A Delsarte–Yudin test of the axes through an extended cyclic code of length 22 and dimension 12 over GF(2) as a ground state of 1/(r² + 1) on ℝP²¹

N = 2048 undirected axes in ℝ²² act as classical particles. Two at an angle θ have the distance r = sin θ. The energy E sums 1/(r² + 1) over all 2096128 pairs, and E₀ is its minimum. The candidate is the axes through the sequences of length 21 over GF(2) that obey the linear recurrence with characteristic polynomial z¹² + z¹¹ + z¹⁰ + z⁹ + z⁵ + z³ + z + 1, each followed by its sum, with each symbol replaced by ±1 and the whole vector normalized.

Bounds are rounded outwards (lower ones down, upper ones up). Unlike other decimals, differences from a bound (also as percentages) use its printed value, and shares of the slack are rounded so that they add up.

Words that differ in w places have the inner product 1 − (1/11)w. The code is linear, and listing it gives each word's partners as 189 at w = 6, 570 at w = 8, 1288 at w = 10, 1288 at w = 12, 570 at w = 14, 189 at w = 16, 1 at w = 22. Opposite points share an axis, so the counts at ± each inner product are added and halved.

With t = cos²θ, a pair has f(t) = 1/(2 − t). The zonal polynomials of ℝP²¹ are P₁ = (22t − 1)/21, P₂ = (208t² − 48t + 1)/161, P₃ = (1456t³ − 728t² + 78t − 1)/805, P₄ = (8704t⁴ − 7168t³ + 1680t² − 112t + 1)/3105, P₅ = (330752t⁵ − 391680t⁴ + 152320t³ − 22400t² + 1050t − 7)/70035, … Decimals are calculated from unrounded values, and then rounded.
t | partners n | f | P₁ | P₂ | P₃ | P₄ | P₅
1/121 | 1288 | 121/241 | −3/77 | 9041/2357201 | −0.00050220 | 5.9620×10⁻⁵ | 3.3112×10⁻⁶
9/121 | 570 | 121/233 | 1/33 | −2969/336743 | 0.0017058 | −0.00023168 | −1.9737×10⁻⁵
25/121 | 189 | 121/217 | 13/77 | −559/2357201 | −0.0038753 | 0.00071372 | 0.00011345
So E/N = ½ Σ n f = 524.03394. The candidate's structure factors S_k = 1 + Σ n P_k are S₁ = 0, S₂ = 26624/30613, S₃ = 0.59306, S₄ = 1.0796, S₅ = 1.0145, so it's a 1-design. Any configuration's S_k are sums of squares, and for h = Σ c_k P_k,
2E/N = 2048c₀ − h(1) + Σ n (f − h) + Σ_(k≥1) c_k S_k.
A bound needs h ≤ f and c₁, c₂, … ≥ 0.

Interpolating f at its own 1/121, 1/121, 9/121, 9/121, 25/121, 25/121 gives Newton coefficients 121/241, 14641/58081, 0.13090797, 0.067982253, 0.037907155, 0.021137169, and h = 0.51215219 + 0.27055258 P₁ + 0.12764889 P₂ + 0.054311065 P₃ + 0.019647787 P₄ + 0.0044756847 P₅. It proves E₀/N ≥ 523.9494, and misses the candidate by (c₂S₂ + c₃S₃ + c₄S₄ + c₅S₅)/2 ≈ 0.0845.

In an ideal 3-design, the 2047 partners would have Σt = 1013/11, Σt² = 117/11, Σt³ = 177/143. Gauss quadrature puts them at the roots of 46670t² − 5457t + 3, that is at 0.0006, 0.1164, with weights 1261.66, 785.34. Let h touch f nearby. The divided differences of f at 1/1000, 1/1000, 113/971, 113/971 are
order 0: 1000/1999, 1000/1999, 971/1829, 971/1829
order 1: 0.25025019, 0.26557839, 0.28184546
order 2: 0.13285562, 0.14099323
order 3: 0.07053188
Newton's products expand as
t − 1/1000 = 489/11000 + (21/22) P₁
(t − 1/1000)² = 61511/11000000 + (31227/143000) P₁ + (161/208) P₂
(t − 1/1000)²(t − 113/971) = 0.00043058146 + 0.033151038 P₁ + 0.29539253 P₂ + (115/208) P₃
So h = 0.51214817 + 0.27022515 P₁ + 0.12366995 P₂ + 0.038995991 P₃. The slack f − h = (942841000000/13367586381241)(t − 1/1000)²(t − 113/971)²/(2 − t) is nonnegative on [0, 1). Hence E₀/N ≥ (2048c₀ − h(1))/2 ≈ (2048 × 0.51214817 − 0.94503926)/2, and
523.9672 ≤ E₀/N ≤ 524.0340.

These bounds differ by 0.0668, which is 43% of the 0.154 saved over random positions. Of the slack, under 0.1% comes from t = 1/121, 0.2% from t = 9/121, 1.9% from t = 25/121, 80.6% from S₂ and 17.3% from S₃.

Lower degrees give 523.52 (degree 1, contacts at 0.045) and 523.966 (degree 2, contacts at 0, 0.115).